Barta's bound for the XY model on a 19-site fragment of the honeycomb lattice

For 19 spins 1/2, H = Σ (SᵢˣSⱼˣ + SᵢʸSⱼʸ) over 21 bonds: 1–4, 2–3, 2–6, 3–7, 4–8, 5–6, 5–9, 6–10, 7–8, 7–11, 8–12, 10–11, 10–13, 11–14, 12–15, 13–16, 14–15, 14–17, 16–17, 17–18, 18–19. Bound the lowest energy E with total Sᶻ = 1/2, and the step from E to the lowest energy with Sᶻ = 3/2.

Bounds are rounded outwards (lower ones down, upper ones up) unless marked “about”, and the stars' minima are rounded down. Errors and the step's range come from the printed bounds.

Rotating the sublattice {2,4,5,7,10,12,14,16,18} by π about z (Marshall) makes every exchange element −1/2, so E ≥ min Hψ/ψ for any ψ > 0 on the 92,378 configurations with 9 spins down. If a counts antiparallel bonds, ψ = 1 has Hψ/ψ = −0.5a. As a is at most 21 and averages 21×2×9×10/(19×18) = 210/19, −10.5 ≤ E ≤ −5.526.

Take ψ = tᵃ with t = 1.19. Exchanging an antiparallel bond's spins adds −½t^(the change in a) to the diagonal energy. The worst configuration at each a:
a | configurations | down spins of the worst | Hψ/ψ
21 | 1 | {2,4,5,7,10,12,14,16,18} | −½(3t⁻¹ + 3t⁻² + 9t⁻³ + 6t⁻⁴) ≥ −6.487
20 | 6 | {1,2,5,7,10,12,14,16,18} | −½(t + 3t⁻¹ + 4t⁻² + 7t⁻³ + 5t⁻⁴) ≥ −6.592
19 | 24 | {1,3,6,8,9,11,15,16,18} | −½(1 + 6t⁻¹ + 5t⁻² + 5t⁻³ + 2t⁻⁴) ≥ −6.769
18 | 122 | {3,4,6,9,11,12,13,14,18} | −½(3 + 8t⁻¹ + 3t⁻² + 3t⁻³ + t⁻⁴) ≥ −7.061
17 | 474 | {3,4,5,6,11,12,14,16,18} | −½(t + 4 + 7t⁻¹ + 3t⁻² + 2t⁻³) ≥ −7.189
16 | 1425 | {2,4,8,9,10,11,15,16,18} | −½(2t + 5 + 7t⁻¹ + 2t⁻²) ≥ −7.338
15 | 3534 | {1,6…10,15,17,18} | −½(5t + 3 + 6t⁻¹ + t⁻²) ≥ −7.350
14 | 7095 | {3,4,6,8,9,10,14,17,18} | −½(t³ + 5t + 3 + 4t⁻¹ + t⁻²) ≥ −7.352
13 | 11,388 | {2,4,8…12,17,18} | −½(2t² + 5t + 5 + t⁻¹) ≥ −7.312
12 | 14,755 | {1,5,6,7,10,11,12,17,18} | −½(2t³ + t² + 5t + 3 + t⁻¹) ≥ −7.289
11 | 16,050 | {1,3,7,9…13,18} | −½(2t⁴ + 3t² + 3t + 1 + 2t⁻¹) ≥ −7.255
10 | 14,667 | {2,4,5,6,8,12,14,16,17} | −½(2t⁴ + t³ + 3t² + 2t + 1 + t⁻¹) ≥ −7.083
9 | 11,124 | {2,4,5,6,8,12,16,17,18} | −½(3t⁴ + 3t² + 3t) ≥ −6.918
8 | 6747 | {1,3,5,7,9,11,14,16,17} | −½(2t⁴ + 3t³ + 2t² + t) ≥ −6.545
7 | 3306 | {3,5,7,8,9,12,13,15,16} | −½(t⁴ + 5t³ + t²) ≥ −5.924
6 | 1246 | {1,4,5,6,9,10,11,14,15} | −½(2t⁴ + 3t³ + t²) ≥ −5.242
5 | 345 | {3,5,7,8,9,11,12,14,15} | −½(2t⁴ + 2t³ + t²) ≥ −4.399
4 | 63 | {2,3,5…9,12,15} | −½(2t⁴ + 2t³) ≥ −3.691
3 | 6 | {1…9} | −½(2t⁴ + t³) ≥ −2.848
So E ≥ −7.352. Raising t worsens the row a = 14, and lowering it a = 15. Numerically, those values of a hold 21% and 19% of the true state's weight.

For comparison, a star of d bonds with Sᶻ = m has its lowest level at −Δ/4 − ½√((d+1)²/4 + (Δ² − 1)m²) if |m| ≤ (d − 1)/2, where Δ = 0 is the zz coupling. Its polarized states, at Δd/4, lie higher. H is the sum of the stars of 2 and 3 bonds around {2,4,5,7,10,12,14,16,18}, with the minima −½√(1.5² − 1×0.5²) and −4/4, so E ≥ −6×0.708 − 3×1 = −7.248.

The eigenvector certifies −6.47277 ≤ E ≤ −6.47276. Barta's and Rayleigh's bounds, each optimized, with parameters counted after symmetry and errors relative to that upper end:
  tᵃ (1 parameter, 0.2 s): −7.350 (14%) and −6.175 (4.6%)
  a factor per bond and site (13 parameters, 0.4 s): −7.132 (10%) and −6.324 (2.3%)
  + pairs at distance 2 (23 parameters, 0.7 s): −6.848 (5.8%) and −6.429 (0.68%)
  + all pairs (56 parameters, 3 s): −6.624 (2.3%) and −6.4675 (0.081%)
Rayleigh's best t is about 1.279, and at its unrounded value Barta's bound is about −8.4.

With 8 spins down, such functions give [−6.448, −6.2846]. So by them alone the step lies between −6.448 + 6.4675 = 0.0195 and −6.2846 + 6.624 = 0.3394. That sector's eigenvector certifies [−6.29001, −6.29000], and the two eigenvectors narrow the difference to [0.18275, 0.18277].